Glauber dynamics of a lattice gas on the martini lattice

Every site of the martini lattice, a honeycomb with every second site replaced by a triangle (each triangle site has 2 triangle bonds and 1 linking bond; each lone site has 3 linking bonds) has a particle (●) or none (○). A configuration's weight has a factor 0 per triangle bond with both ends occupied, 1/3 per linking bond with both ends occupied, 1/3 per particle on triangle sites and 3/2 per particle on lone sites. At rate 1 each site is redrawn given the rest. Bound the generator's least nonzero decay rate Δ, for all large periodic systems whose sides are multiples of 6 cells.

All bounds and ranges are rounded outwards (lower limits down, upper ones up). The percentage width comes from the printed bounds.

Dobrushin's bound. A one-site difference between two coupled copies heals at rate 1. It spreads to a neighbour no faster than its influence, the total variation by which it changes that neighbour's law. So Δ ≥ 1 − Σ influence. Throughout, outside neighbours are treated as independent, even if shared or adjacent, which only adds cases. A site's law, as one neighbour (the partner) changes, with one row for each value of its odds:
other neighbours | odds ●:○ without the partner | P(●) if the partner is ●, ○ | influence
triangle site, triangle bond:
triangle ●, linking ● | 0:1 | 0, 0 | 0
triangle ○, linking ● | 1:9 | 0, 1/10 | 1/10
triangle ○, linking ○ | 1:3 | 0, 1/4 | 1/4
triangle site, linking bond:
triangle ●● | 0:1 | 0, 0 | 0
triangle ○○ | 1:3 | 1/10, 1/4 | 3/20
lone site, linking bond:
linking ●● | 1:6 | 1/19, 1/7 | 12/133
linking ●○ | 1:2 | 1/7, 1/3 | 4/21
linking ○○ | 3:2 | 1/3, 3/5 | 4/15
Here weighting triangle and lone sites 3:2 multiplies each term by the neighbour's weight over the site's, and 1 − max(2·1/4 + (2/3)·4/15, (9/2)·0.15) gives Δ ≥ 29/90.

Pairs. Minus the generator is a sum H of projectors hₓ = 1 − (conditional average over site x), which commute unless adjacent, so H² ≥ H + Σ{h,h′} over bonds. Also {h,h′} ≥ −c(th + h′/t) for any t > 0, with c the two sites' maximal correlation given the rest. The largest distinct values:
bond | their odds without each other | joint weights | c²
triangle | 1:9, 1:9 | [[0,1], [1,9]] | 1²/(1·10·1·10) = 1/100
triangle | 1:9, 1:3 | [[0,1], [3,9]] | 3²/(1·12·3·10) = 1/40
triangle | 1:3, 1:3 | [[0,1], [1,3]] | 1²/(1·4·1·4) = 1/16
linking | 1:3, 1:6 | [[1,18], [9,54]] | 108²/(19·63·10·72) = 9/665
linking | 1:3, 1:2 | [[1,6], [9,18]] | 36²/(7·27·10·24) = 1/35
linking | 1:3, 3:2 | [[1,2], [9,6]] | 12²/(3·15·10·8) = 1/25
So c ≤ 1/4 on triangle bonds and 1/5 on linking bonds. Then weighting triangle and lone sites 8:7 multiplies each term by the neighbour's weight over the site's, and 1 − max(2·1/4 + (7/8)·1/5, (24/7)·1/5) gives Δ ≥ 11/35.

The coefficient of h may depend on the other sites, which h leaves alone. An exact check shows {h,h′} + ah + a′h′ ≥ 0 with these a, listed by the site's odds without its partner, for partner ●, ○ (a dash where h vanishes):
triangle site, triangle bond: 1:9 → –, 0.11; 1:3 → –, 0.26
lone site, linking bond: 1:6 → 0.2, 0.11; 1:2 → 0.25, 0.2; 3:2 → 0.21, 0.2
triangle site, linking bond: 1:3 → 0.4, 0.1
Over its bonds, a site's a add up to 2·0.11 + 0.4 = 0.62 amid triangle ○○, linking ● (triangle); 2·0.26 + 0.1 = 0.62 amid triangle ○○, linking ○ (triangle); 3·0.2 = 0.6 amid linking ●●● (lone); 0.11 + 2·0.25 = 0.61 amid linking ●●○ (lone); 2·0.2 + 0.21 = 0.61 amid linking ●○○ (lone); 3·0.2 = 0.6 amid linking ○○○ (lone). The largest possible sum is 0.62, so Δ ≥ 0.38.

Clusters. A semidefinite program shares the products in H² among the bonds and the connected sets of k sites, so that each set's Σb{h,h′} + Σah is ≥ 0 for every boundary. Then Δ ≥ 1 − Σa, summed over the sets that contain a site.
k | shapes | boundary cases | Δ ≥ (each a constant) | Δ ≥ (each a depends on the neighbours) | unknowns in the latter | seconds
2 | 2 | 11 | 0.3227 | 0.404 | 10 | 0.03
3 | 3 | 39 | 0.519 | 0.559 | 36 | 0.05
4 | 4 | 69 | 0.572 | 0.586 | 64 | 0.2
5 | 5 | 143 | 0.583 | 0.597 | 112 | 0.8
Without the positive products of non-neighbours, k = 5 gives 0.565.

Upper bound. Δ ≤ ⟨H²⟩/⟨H⟩ for any test function. Take Σεₓuₓ, with u = 1, 0 on ●, ○ and ε having phases in multiples of π/3 whose differences have mean cosine −1/2 on triangle bonds and −1 on linking bonds (averaging over the pattern's symmetric images gives every such bond that mean). With dₓ = hₓuₓ, the ratio is 1 + 2Σ_bonds Re(ε*ε′)⟨dd′⟩/Σ_sites |ε|²⟨d²⟩. Each average lies between its extremes over all boundary conditions of a surrounding patch:
patch | ⟨d²⟩ triangle | ⟨d²⟩ lone | ⟨dd′⟩ triangle | ⟨dd′⟩ linking | Δ ≤
6 sites (0.02 s) | 0.087 to 0.131 | 0.223 to 0.239 | 0.0147 to 0.0281 | 0.0215 to 0.0301 | 0.727
10 sites (0.02 s) | 0.092 to 0.108 | 0.225 to 0.231 | 0.015 to 0.0184 | 0.0224 to 0.0263 | 0.677
14 sites (0.04 s) | 0.097 to 0.106 | 0.227 to 0.231 | 0.0157 to 0.0182 | 0.0235 to 0.0258 | 0.658
20 sites (0.9 s) | 0.102 to 0.106 | 0.228 to 0.23 | 0.0172 to 0.018 | 0.0249 to 0.0257 | 0.634
Per cell, the last is 1 + (−3·0.0172 − 6·0.0249)/(3·0.106 + 0.23). So 0.597 ≤ Δ ≤ 0.634, a width of 5.8% of the upper bound.